Weighted Anderson clusters for the spin-(1, ½, 1) Heisenberg chain of linked isosceles triangles

Each cell n ∈ ℤ has spins aₙ, bₙ and cₙ of lengths 1, ½ and 1 (ħ = 1), and

H = Σₙ [aₙ·bₙ + bₙ·cₙ + 1.5 aₙ·cₙ + 0.5 cₙ·aₙ₊₁].

Bound the ground-state energy per cell, e, by sharing each coupling among its copies in a finite cluster, equally and then optimally.

Gaps come from the printed, rounded bounds.

If the translates of K add up to H, then e is at least K's lowest level. All bounds are verified and rounded outwards. On the consecutive sites a₁, b₁, c₁, a₂ (written a₁…a₂), equal shares give

K = a₁·b₁ + b₁·c₁ + (3/2) a₁·c₁ + (1/2) c₁·a₂.

For total spin ½, with a₁ + b₁ and a₁ + b₁ + c₁ of lengths (½, ½), (3/2, ½), (½, 3/2) or (3/2, 3/2), the matrix is [[−10/3, −√2/6, √2/6, 0], [−√2/6, −5/2, 0, √5/6], [√2/6, 0, −1, −√5/6], [0, √5/6, −√5/6, −7/6]]. The sectors of K begin at −3.425 for total spin ½ (4 multiplets), −3.232 for 3/2 (5), −0.821 for 5/2 (3) and 3 for 7/2 (1). The lowest is a root of 8λ⁴ + 64λ³ + 174λ² + 185λ + 63. So e ≥ −3.425.

On a₁…a₃, equal shares give

K = (1/2) (a₁·b₁ + a₂·b₂ + b₁·c₁ + b₂·c₂) + (3/4) (a₁·c₁ + a₂·c₂) + (1/4) (c₁·a₂ + c₂·a₃).

The lowest sectors of K begin at −3.300 for total spin 0 (21 multiplets), −3.291 for 1 (51), −3.193 for 2 (55) and −2.198 for 3 (39). So e ≥ −3.300.

The lowest multiplet has ⟨a₁·b₁⟩ = −0.54 and ⟨a₂·b₂⟩ = −0.84; ⟨b₁·c₁⟩ = 0.40 and ⟨b₂·c₂⟩ = 0.49; ⟨a₁·c₁⟩ = −1.83 and ⟨a₂·c₂⟩ = −1.55; ⟨c₁·a₂⟩ = −0.70 and ⟨c₂·a₃⟩ = −1.38. To first order, moving part of a positive coupling to a copy with a higher mean raises the level, though the joint optimum need not follow this for every copy. Optimizing and rounding gives

K = 0.2 a₁·b₁ + 0.8 a₂·b₂ + 0.24 b₁·c₁ + 0.76 b₂·c₂ + 0.36 a₁·c₁ + 1.14 a₂·c₂ + 0.36 c₁·a₂ + 0.14 c₂·a₃.

The lowest sectors of K begin at −3.214 for total spin 0, −3.2304 for 1, −3.203 for 2 and −2.667 for 3. So e ≥ −3.231. This cluster's −3.230 in the table below uses the shares before rounding.

Matrix-product states of bond dimension χ give e ≤ −2.906 (χ = 2), −3.147 (χ = 4), −3.161 (χ = 8), −3.168 (χ = 16) and −3.169 (χ = 32 to 48). For 10 of the 18 clusters tried, picked by their results, the table has the lower bound with equal shares, that level's total spin, and the bound with optimized shares. A gap is the distance to −3.169 as a fraction of |e| ≈ 3.169.

cluster | spins | states | equal shares | total spin | gap | optimized | gap | time
a₁…a₂ | 4 | 54 | −3.425 | ½ | 8.1% | −3.425 | 8.1% | 0.01 s
c₁…a₃ | 5 | 162 | −3.307 | ½ | 4.4% | −3.307 | 4.4% | 0.02 s
b₁…a₃ | 6 | 324 | −4.005 | 0 | 26% | −3.307 | 4.4% | 0.05 s
b₁…b₃ | 7 | 648 | −4.197 | ½ | 32% | −3.307 | 4.4% | 0.04 s
a₁…a₃ | 7 | 972 | −3.300 | 0 | 4.1% | −3.230 | 1.9% | 0.1 s
c₁…c₃ | 7 | 972 | −3.300 | 0 | 4.1% | −3.230 | 1.9% | 0.1 s
c₁…a₄ | 8 | 2916 | −3.270 | 0 | 3.2% | −3.225 | 1.8% | 0.2 s
b₁…a₄ | 9 | 5832 | −3.694 | ½ | 17% | −3.225 | 1.8% | 0.4 s
a₁…a₄ | 10 | 17496 | −3.259 | ½ | 2.8% | −3.199 | 0.95% | 2 s
c₁…c₄ | 10 | 17496 | −3.259 | ½ | 2.8% | −3.199 | 0.95% | 2 s

So −3.199 ≤ e ≤ −3.169. The lower bound comes from the row a₁…a₄, by a separate certificate that is not printed. Optimized, a₁…a₃ already beats the −3.259 of ten spins with equal shares. The cluster b₁…b₃, which cuts a₁·b₁, a₁·c₁ on the left and b₃·c₃, a₃·c₃ on the right, leaves an optimized gap of 0.138, which is 2.3 times the 0.061 of a₁…a₃, which cuts c₀·a₁ on the left and a₃·b₃, a₃·c₃ on the right. On c₁…a₄ optimizing gains 0.045. With the rest kept equal, reweighting aₙ·bₙ and bₙ·cₙ alone recovers 54% of the unrounded gain; aₙ·cₙ alone, under 0.1%; cₙ·aₙ₊₁ alone, 92% (separate gains need not add up).

On c₁…c₄, the rounded shares below, listed from left to right, prove e ≥ −3.202. This cluster's −3.199 in the table above uses the shares before rounding. At the optimum, some state of the lowest level gives all copies of a term one mean. The means are uncertified.

term | copies' means at equal shares | new shares | common mean at the optimum | trial state
aₙ·bₙ | 0.47, −0.50, 0.34 | 0.37, 0.51, 0.12 | −0.057 | −0.096
bₙ·cₙ | −0.84, 0.29, −0.57 | 0.39, 0.51, 0.1 | −0.176 | −0.096
aₙ·cₙ | −1.55, −1.72, −1.76 | 0.55, 0.79, 0.16 | −1.697 | −1.746
cₙ·aₙ₊₁ | −1.35, −0.60, −0.91 | 0.07, 0.26, 0.17 | −0.841 | −0.718

Periodic rings have the uncertified energies per cell −3.3068 for 2 cells (below [−3.199, −3.169]) and −3.2064 for 3 (below).

With coupling J on cₙ·aₙ₊₁, the cluster a₁…a₃ has these rounded best shares. The upper bounds use χ ≤ 16.

J | equal-share bound | shares of aₙ·bₙ | bₙ·cₙ | aₙ·cₙ | cₙ·aₙ₊₁ | e ≥ | e ≤
0.25 | −3.084 | 0.185, 0.815 | 0.19, 0.81 | 0.27, 1.23 | 0.155, 0.095 | −3.054 | −3.040
0.75 | −3.593 | 0.18, 0.82 | 0.24, 0.76 | 0.34, 1.16 | 0.56, 0.19 | −3.502 | −3.404
1 | −3.933 | 0.18, 0.82 | 0.26, 0.74 | 0.34, 1.16 | 0.72, 0.28 | −3.801 | −3.695
1.5 | −4.695 | 0.2, 0.8 | 0.3, 0.7 | 0.4, 1.1 | 1.1, 0.4 | −4.486 | −4.349